Closing an energy window from both sides: 10 electrons in 8 orbitals of the cation N=[Si+]S with its N–Si bond stretched to 2.85 Å

The cation H₂NSSi⁺ (SMILES N=[Si+]S), with its N–Si bond stretched from 1.58 to 2.85 Å. Bond lengths in Å: N–H4 1.01. We keep 10 electrons in 8 delocalized RHF/cc-pVDZ orbitals, named by their main parts, and freeze the other 28. Filled in the mean field: 1 = σ(N–H4) + sp(N), 2 = sp(S), 3 = σ(N–H4) − sp(N) − s(Si), 4 = σ(N–H4) − sp(N) + s(Si), 5 = p(N). Empty: 6 = p(Si), 7 = p′(N), 8 = σ*(N–H4).

H = Σ h_pq E_pq + ½ Σ (pq|rs)(E_pq E_rs − δ_qr E_ps), where E_pq = a_p†a_q + b_p†b_q, and a and b annihilate up and down electrons. Our bounds are for this finite model, defined by these rounded integrals, with h_pq = h_qp, (pq|rs) = (qp|rs) = (rs|pq) and all others zero. Repulsion integrals under 15 were replaced by their mean field. All energies are in millihartree.
h11 = −4702, h22 = −2427, h33 = −3425, h44 = −3553, h55 = −4111, h66 = −2360, h77 = −4239, h88 = −3231, h13 = −51, h14 = 110, h17 = 31, h18 = −446, h24 = −22, h26 = −47, h34 = −687, h37 = −112, h38 = −333, h47 = 84, h48 = −274, h56 = 120
(11|11) = 685, (11|22) = 99, (11|33) = 375, (11|44) = 427, (11|55) = 624, (11|66) = 170, (11|77) = 650, (11|88) = 608, (22|22) = 568, (22|33) = 149, (22|44) = 144, (22|55) = 102, (22|66) = 213, (22|77) = 103, (22|88) = 92, (33|33) = 370, (33|44) = 372, (33|55) = 364, (33|66) = 290, (33|77) = 378, (33|88) = 338, (44|44) = 395, (44|55) = 418, (44|66) = 267, (44|77) = 436, (44|88) = 382, (55|55) = 661, (55|66) = 178, (55|77) = 624, (55|88) = 515, (66|66) = 369, (66|77) = 181, (66|88) = 152, (77|77) = 730, (77|88) = 533, (88|88) = 655
(13|13) = 61, (14|14) = 73, (15|15) = 113, (17|17) = 116, (18|18) = 96, (34|34) = 158, (35|35) = 16, (36|36) = 42, (37|37) = 18, (38|38) = 49, (45|45) = 26, (46|46) = 37, (47|47) = 30, (48|48) = 59, (57|57) = 35, (58|58) = 25, (78|78) = 28
(11|13) = 54, (11|14) = 15, (11|18) = 103, (11|34) = 200, (11|37) = 25, (11|38) = 47, (11|47) = −17, (11|48) = 34, (11|56) = −39, (22|24) = 22, (22|26) = 47, (22|34) = −42, (33|14) = −19, (33|17) = −15, (33|18) = 22, (33|34) = 22, (33|38) = 29, (33|48) = 35, (44|13) = −17, (44|14) = −32, (44|18) = 27, (44|34) = 69, (44|38) = 39, (44|48) = 43, (55|14) = −43, (55|18) = 106, (55|34) = 181, (55|37) = 23, (55|38) = 66, (55|47) = −17, (55|48) = 58, (55|56) = −41, (66|13) = −20, (66|26) = −17, (66|34) = −96, (66|47) = 17, (66|48) = 19, (77|14) = −49, (77|18) = 117, (77|34) = 191, (77|37) = 27, (77|38) = 75, (77|47) = −22, (77|48) = 67, (77|56) = −38, (88|13) = 84, (88|14) = 58, (88|18) = 35, (88|34) = 183, (88|37) = 19, (88|48) = −26, (88|56) = −31
(13|14) = 63, (13|38) = −26, (13|48) = −34, (14|34) = −15, (14|38) = −36, (14|48) = −42, (15|35) = −16, (15|45) = −30, (15|58) = 36, (17|37) = −18, (17|47) = −34, (17|78) = 40, (18|34) = 17, (18|38) = 47, (18|48) = 46, (34|37) = 15, (34|38) = 24, (34|47) = −18, (34|56) = −22, (35|45) = 19, (36|46) = −39, (37|47) = 18, (38|48) = 53

We want a narrow window on the energy E of the lowest singlet. Is the lower bound or the trial state more at fault? The variational 2-RDM (two-electron reduced density matrix) lower bound, or bootstrap, is a semidefinite program. Its unknowns are the one- and two-body moments (expectation values), and it minimizes ⟨H⟩ under conditions that the true state meets. The moments that it finds, the minimizer, need not be those of any state. They can be taken real, and averaged over spin rotations. We start with the sum rules ⟨N⟩ = 10, ⟨E_pq N⟩ = 10⟨E_pq⟩ and ⟨S²⟩ = 0, and with ⟨O†O⟩ ≥ 0 for every O that removes two electrons (the P condition), adds two (Q) or moves one (G). At each step we try further conditions, going on to larger ones, up to a limit, if none gains much. We shortlist them by their results, and from that list keep the cheapest that gains at least nine tenths as much as the best. We then try some larger trial states, and take the smallest that would gain more than that condition did. As if full CI were out of reach, we allow at most 999 coefficients.

For orbital 1, say, α1 = a1†a1, β1 = b1†b1, α1′ = 1 − α1, n1 = E11, m1 = 2 − n1, S1 is its spin, and z1, s1 and d1 project on zero, single and double occupation. A configuration lists the number of electrons in each orbital. The upper bound comes from a cheap configuration-interaction (CI) trial state, here CI in the configurations 22222000, 22220020, 02222020, 02222002, 22112200, 22112002, 12212020, 22022200, 12212002 and 12122002, at −22395.085. Its main configurations, with their weights rounded down, are 22222000 85.5%, 22220020 12.6%, 22112200 0.49%, 22022200 0.45%, 02222020 0.24%, 02222002 0.14%. We start from the minimizer's likeliest configuration, and add others, now and later, in order of their gains in perturbation theory. Numbers are computed in floating point unless they are called proved. Proved bounds are rounded outwards. Unproved energies and gains can be off by 1 in their last digit, as we round them so that they add up. Working uses the printed numbers, an expectation value given without working uses the unrounded moments, and a 0 may be a small number rounded.

Step 1. P, Q and G give −22417.321, which leaves a gap of 22.236. We show a few of the moments, rounded, in units of 10⁻⁴. We mostly pick ones that differ a lot from the trial state's, or that a test below depends on.
moment | meaning | trial state | minimizer
m5 | holes in p(N) | 2528 | 4310
n6 | electrons in p(Si) | 190 | 1964
m5n6 | holes in p(N) times electrons in p(Si) | 0 | 2280
n6n7 | electrons in p(Si) times electrons in p′(N) | 0 | 2028
S5·S6 | spin correlation of p(N) and p(Si) | 0 | −898
E43 | an electron from orbital 3 to orbital 4 | 56 | 414
E81 | an electron from orbital 1 to σ*(N–H4) | 0 | 33
Against the trial state, the minimizer changes the terms of H that move no electrons by +50.16. Among the others, it saves most on moving an electron from orbital 3 to orbital 4 (−18.86), then an electron from orbital 1 to σ*(N–H4) (−8.36), then an electron from p(N) to p(Si) (−6.01).
With K = n6 + n7 + n8 electrons excited, ⟨K(K − 1)⟩/⟨K⟩ would be 1 for double excitations alone. It is 1.00 in the trial state and 1.40 in the minimizer, whose excitations come in larger bunches.

Erdahl's T1 condition is ⟨O†O + OO†⟩ ≥ 0 for any sum O of products of three annihilators. The three-body terms cancel. T2 is like T1, but for products of a creator followed by two annihilators. The negative eigenvalues of the whole T1 matrix, over spin orbitals, add up to −4574 in those units, with most weight on products of the orbitals 557 (10%), 466 (5%), 366 (5%) and 368 (4%). Those of T2 add up to −18363, led by 6†57 (5%), 5†46 (4%), 5†36 (4%) and 7†56 (3%).

To find the numbered tests, we scan thousands of simple inequalities at the minimizer, and pick a few that it breaks, favouring short ones with a large estimated gain.

(1) This tests the amplitude for moving an electron from p(N) to p(Si) with the T2 operators u = b6†a5a7 and v = b6†a6a7, writing (u,v) for ⟨u†v + vu†⟩.
(u,u) = ⟨α5β6′α7 + α5′β6α7′⟩ = ⟨½ n7 + ¼ m5n6 − ¼ m5n7 − ¼ n6n7 + ⅓ S5·S6 + ⅓ S5·S7 + ⅓ S6·S7⟩ = ½(3753) + ¼(2280) − ¼(5961) − ¼(2028) + ⅓(−898) + ⅓(−482) + ⅓(−285) ≈ −106, which is already impossible
(v,v) = ⟨α6β6′α7 + α6′β6α7′⟩ = ⟨½ n6 − d6 + ⅔ S6·S7⟩ = ½(1964) − 267 + ⅔(−285) = 525
(u,v) = ⟨−a6†a5β6 + a6†a5α7⟩ = ⟨−½ E65n6 + ⅙ E65n7 − ⅙ E75E67⟩ = −½(−62) + ⅙(123) − ⅙(−1020) = 221.5
For O = 2u − v, (O,O) = 4(−106) + 525 − 4(221.5) = −785, which is impossible. The trial state gives 148. Mixing in 785/933 ≈ 84% of the trial state would repair it, so alone it can close at most that much of the gap.

(2) An odd number of electrons in p(N), p(Si) and p′(N) leaves a net spin. With Y = m5 + n6 − n7 − 1 and T = S5 + S6 + S7, Y + 2Tz is odd, so its square is at least 1, and averaging over rotations gives 3Y² + 4T² ≥ 3.
⟨Y²⟩ = ⟨1 − m5 − n6 + 3 n7 + 2 z5 + 2 d6 + 2 d7 + 2 m5n6 − 2 m5n7 − 2 n6n7⟩ = 10000 − 4310 − 1964 + 3(3753) + 2(1149) + 2(267) + 2(1090) + 2(2280) − 2(5961) − 2(2028) = 8579
⟨T²⟩ = ⟨¾ s5 + ¾ s6 + ¾ s7 + 2 S5·S6 + 2 S5·S7 + 2 S6·S7⟩ = ¾(2012) + ¾(1430) + ¾(1574) + 2(−898) + 2(−482) + 2(−285) = 432
⟨3Y² + 4T² − 3⟩ = 3(8579) + 4(432) − 30000 = −2535, which is impossible. The trial state gives 885.

Braces limit O to some orbitals. Doublet or quartet limits O to that spin. We can ask that a few orbitals have a positive reduced density matrix, with only the electron numbers and spins that the other orbitals can complete. Its higher moments are new unknowns, shared with any other condition on those orbitals.
A condition's cost is its number of Lagrange multipliers: one for an equation or inequality, and r(r + 1)/2 for each spin block with r rows, which makes 6304 for P, Q and G. Its least eigenvalue is that of its matrix at the current minimizer, in the moments' units, with a row for each distinct product of operators. Its gain is the rise in the bound when we add it and solve again. A density matrix has a row for each allowed state. Higher moments are chosen to make the least eigenvalue as large as possible, even where kept conditions share them.
To search for good orbitals for a type of condition, we estimate the gains of many choices, solve with up to three of the most promising, and list the best. Other candidates may just take the orbitals of a numbered test. In all we solve with 8 conditions, and list 6.
condition | cost | least eigenvalue | gain
(1) alone | 1 | – | 0.662
density matrix of {1,6,8} | 105 | −7.1 | 1.028
density matrix of {5,6,7} | 105 | −20 | 0.974
quartet T2 on {1,4,6,8} | 300 | −51 | 1.562
density matrices of {1,4,8}, {1,6,8} and {5,6,7} | 315 | −20 | 2.600
T1 on {1,3,4,5,6} | 875 | −210 | 2.819
We keep the density matrices of {1,4,8}, {1,6,8} and {5,6,7}, and the gap falls to 19.636.

We can also lower the upper bound. The trial state has 10 coefficients, one for each spin-adapted configuration, and we try some with more.
trial state | coefficients | fall in energy
the same CI with 22202200 and 22202002 added | 12 | 5.712
the same CI with 22202200, 22202002, 22022002, 02220022, 22110220, 12122020, 22020220 and 22202020 added | 18 | 9.765
CI with no singly occupied orbital (DOCI) | 56 | −6.101
CISD (up to two electrons moved from 22222000) | 136 | 9.075
We move to the same CI with 22202200 and 22202002 added, at −22400.797, and the gap falls to 13.924.

Step 2.
moment | meaning | trial state | minimizer
d8 | σ*(N–H4) doubly occupied | 68 | 118
m5 | holes in p(N) | 2135 | 3877
n6n8 | electrons in p(Si) times electrons in σ*(N–H4) | 0 | 265
S5·S7 | spin correlation of p(N) and p′(N) | 0 | −551
E43 | an electron from orbital 3 to orbital 4 | 129 | 251
⟨K(K − 1)⟩/⟨K⟩ is 1.30, against 1.00 in the trial state.

The negative eigenvalues of T1 add up to −2586, led by 557 (7%), 577 (6%), 456 (5%) and 348 (5%). Those of T2 add up to −10306, led by 5†36 (4%), 5†46 (4%), 4†37 (3%) and 7†46 (2%).

(3) This tests the amplitude for moving an electron from p(N) to p(Si) with the T2 operators u = E61a8, v = E51a8 and w = E63a8.
(u,u) = ⟨n8 + ½ m1n6 − ½ m1n8 − ½ n6n8 − 2 S1·S6⟩ = 248 + ½(118) − ½(243) − ½(265) − 2(−2) = 57
(v,v) = ⟨m1 − ½ m1m5 − ½ m1n8 + ½ m5n8 − 2 S1·S5⟩ = 177 − ½(113) − ½(243) + ½(252) − 2(17) = 91
(w,w) = ⟨n8 + ½ m3n6 − ½ m3n8 − ½ n6n8 − 2 S3·S6⟩ = 248 + ½(820) − ½(290) − ½(265) − 2(4) = 372.5
(u,v) = ⟨−½ E65n8 + E61E15⟩ = −½(124) + (−43) = −105
(u,w) = ⟨½ E31n8 + E61E36⟩ = ½(−148) + (−27) = −101
(v,w) = ⟨E63E15⟩ = 14
For O = 4u + 3v + w, (O,O) = 16(57) + 9(91) + 372.5 + 24(−105) + 8(−101) + 6(14) = −1140.5, which is impossible. The trial state gives 2003.

(4) This tests the amplitude for moving an electron from orbital 1 to σ*(N–H4) with the T2 operators u = b8†a1a8, v = b7†a7a8 and w = b5†a5a8.
(u,u) = ⟨α1α8β8′ + α1′α8′β8⟩ = ⟨½ n8 − d8 + ⅔ S1·S8⟩ = ½(248) − 118 + ⅔(2) ≈ 7.3
(v,v) = ⟨α7β7′α8 + α7′β7α8′⟩ = ⟨½ n7 − d7 + ⅔ S7·S8⟩ = ½(3720) − 1221 + ⅔(4) ≈ 642
(w,w) = ⟨α5β5′α8 + α5′β5α8′⟩ = ⟨½ m5 − z5 + ⅔ S5·S8⟩ = ½(3877) − 1276 + ⅔(−4) ≈ 660
(u,v) = ⟨−a7†b8†b7a1⟩ = ⟨−⅙ E81n7 − ⅓ E71E87⟩ = −⅙(−110) − ⅓(−162) ≈ 72
(u,w) = ⟨−a5†b8†b5a1⟩ = ⟨⅙ E81m5 − ⅓ E85E51⟩ = ⅙(−62) − ⅓(−90) ≈ 19.7
(v,w) = ⟨−a5†b7†b5a7⟩ = ⟨⅔ S5·S7⟩ = ⅔(−551) ≈ −367
For O = 18u − 3v − 2w, (O,O) = 324(7.3) + 9(642) + 4(660) − 108(72) − 72(19.7) + 12(−367) ≈ −2815, which is impossible. The trial state gives 0.

Three sets in braces give the orbitals for each of O's three factors.
We solve with 10 conditions, and list 7.
condition | cost | least eigenvalue | gain
(4) with any coefficients | 6 | −9.1 | 0.185
T2 on {5,6}†{8}{1,3} | 46 | −24 | 0.041
quartet T2 on {1,3,4,7} | 300 | −113 | 0.583
density matrices of {1,3,4}, {1,3,8}, {1,7,8} and {3,4,7} | 420 | −7.0 | 0.891
T1 on {1,3,4,6,8} | 875 | −75 | 1.412
T1 on {1,3,4,5,6} | 875 | −98 | 1.267
density matrix of {1,3,4,8} | 902 | −1.4 | 2.449
We keep the density matrix of {1,3,4,8}, and the gap falls to 11.475.

trial state | coefficients | fall in energy
the same CI with 22022002, 02220022, 12122020 and 22110220 added | 16 | 3.152
the same CI with 22022002, 02220022, 12122020, 22110220, 22202020, 22110022, 22020220 and 22200220 added | 20 | 4.984
CISD (up to two electrons moved from 22222000) | 136 | 3.363
multireference CISD (up to two electrons moved from 22222000, 22220020 or 22112200) | 388 | 8.134
We move to the same CI with 22022002, 02220022, 12122020 and 22110220 added, at −22403.949, and the gap falls to 8.323.

Step 3.
moment | meaning | trial state | minimizer
m5 | holes in p(N) | 2317 | 4236
z5 | p(N) empty | 1158 | 1483
S5·S7 | spin correlation of p(N) and p′(N) | 0 | −735
E43 | an electron from orbital 3 to orbital 4 | 99 | 221
E65 | an electron from p(N) to p(Si) | 0 | −154
Against the trial state, the minimizer changes the terms of H that move no electrons by +18.52. Among the others, it saves most on moving an electron from orbital 3 to orbital 4 (−7.82), then an electron from p(N) to p(Si) (−2.67).

The negative eigenvalues of T1 add up to −1917, led by 577 (13%), 557 (8%), 456 (8%) and 356 (6%). Those of T2 add up to −7082, led by 5†46 (5%), 5†36 (5%), 7†46 (4%) and 5†57 (3%).

(5) This tests the amplitude for moving an electron from orbital 3 to p′(N) with the T2 operators u = b5†a5a7, v = b6†a6a7 and w = b7†a3a7.
(u,u) = ⟨α5β5′α7 + α5′β5α7′⟩ = ⟨½ m5 − z5 + ⅔ S5·S7⟩ = ½(4236) − 1483 + ⅔(−735) = 145
(v,v) = ⟨α6β6′α7 + α6′β6α7′⟩ = ⟨½ n6 − d6 + ⅔ S6·S7⟩ = ½(956) − 251 + ⅔(−129) = 141
(w,w) = ⟨α3α7β7′ + α3′α7′β7⟩ = ⟨½ n7 − d7 + ⅔ S3·S7⟩ = ½(4125) − 1390 + ⅔(−62) ≈ 631
(u,v) = ⟨−a5†b6†b5a6⟩ = ⟨⅔ S5·S6⟩ = ⅔(−214) ≈ −143
(u,w) = ⟨−a5†b7†b5a3⟩ = ⟨⅙ E73m5 − ⅓ E75E53⟩ = ⅙(−233) − ⅓(407) = −174.5
(v,w) = ⟨−a6†b7†b6a3⟩ = ⟨−⅙ E73n6 − ⅓ E63E76⟩ = −⅙(−9) − ⅓(32) ≈ −9.2
For O = 9u + 8v + 2w, (O,O) = 81(145) + 64(141) + 4(631) + 144(−143) + 36(−174.5) + 32(−9.2) ≈ −3875, which is impossible. The trial state gives 0.

We solve with 10 conditions, and list 7.
condition | cost | least eigenvalue | gain
(5) alone | 1 | – | 0.083
T2 on {5,6,7}†{7}{3,5,6} | 216 | −27 | 0.098
quartet T2 on {1,3,4,7} | 300 | −105 | 0.373
T2 on {3,4,7} | 423 | −101 | 0.304
T2 on {5,7}†{5,6}{3,4,6,7} | 570 | −157 | 0.459
T1 on {1,3,4,6,8} | 875 | −51 | 0.667
density matrices of {1,3,4,7} and {3,4,5,6} | 1804 | −2.2 | 1.993
We keep the density matrices of {1,3,4,7} and {3,4,5,6}, and the gap falls to 6.330.

trial state | coefficients | fall in energy
CI with a fixed number of electrons in each group of orbitals (2 in {1,8}, 2 in {2}, 2 in {3}, 2 in {4,6}, 2 in {5,7}) | 37 | −20.178
CISD (up to two electrons moved from 22222000) | 136 | 0.211
multireference CISD (up to two electrons moved from 22222000 or 22220020) | 228 | 4.535
CI with at most two singly occupied orbitals | 476 | 5.216
We move to multireference CISD (up to two electrons moved from 22222000 or 22220020), at −22408.484, and the gap falls to 1.795.

We stop here, as the program now has too many unknowns.

T2′ extends T2 by letting each of its two squares add its own single annihilators, on any of the same orbitals, to O.
These three additions cost 3021. Leaving out each addition in turn would lose 0.120, 1.231 and 1.993. For comparison, with the last trial state, P, Q and G would leave 3.425 with all of T1 at a cost of 15792, or 0.868 with all of T2′ at a cost of 164856.

For the conditions that we kept, the Lagrange multipliers write H as a constant plus terms with nonnegative expectation values (a sum-of-squares certificate, too long to print). Rounding them and the trial state, checking in exact arithmetic and rounding the result outwards proves −22410.280 ≤ E ≤ −22408.484.
Evaluating the certificate in the trial state shows where the remaining gap is, rounded so as to add up: 0.242 in P, 0.292 in Q, 0.763 in G, 0.016 in the density matrices of {1,4,8}, {1,6,8} and {5,6,7}, 0.110 in the density matrix of {1,3,4,8} and 0.372 in the density matrices of {1,3,4,7} and {3,4,5,6}. Full CI, which is affordable here, gives −22409.225, so 0.741 of the gap is the trial state's own error.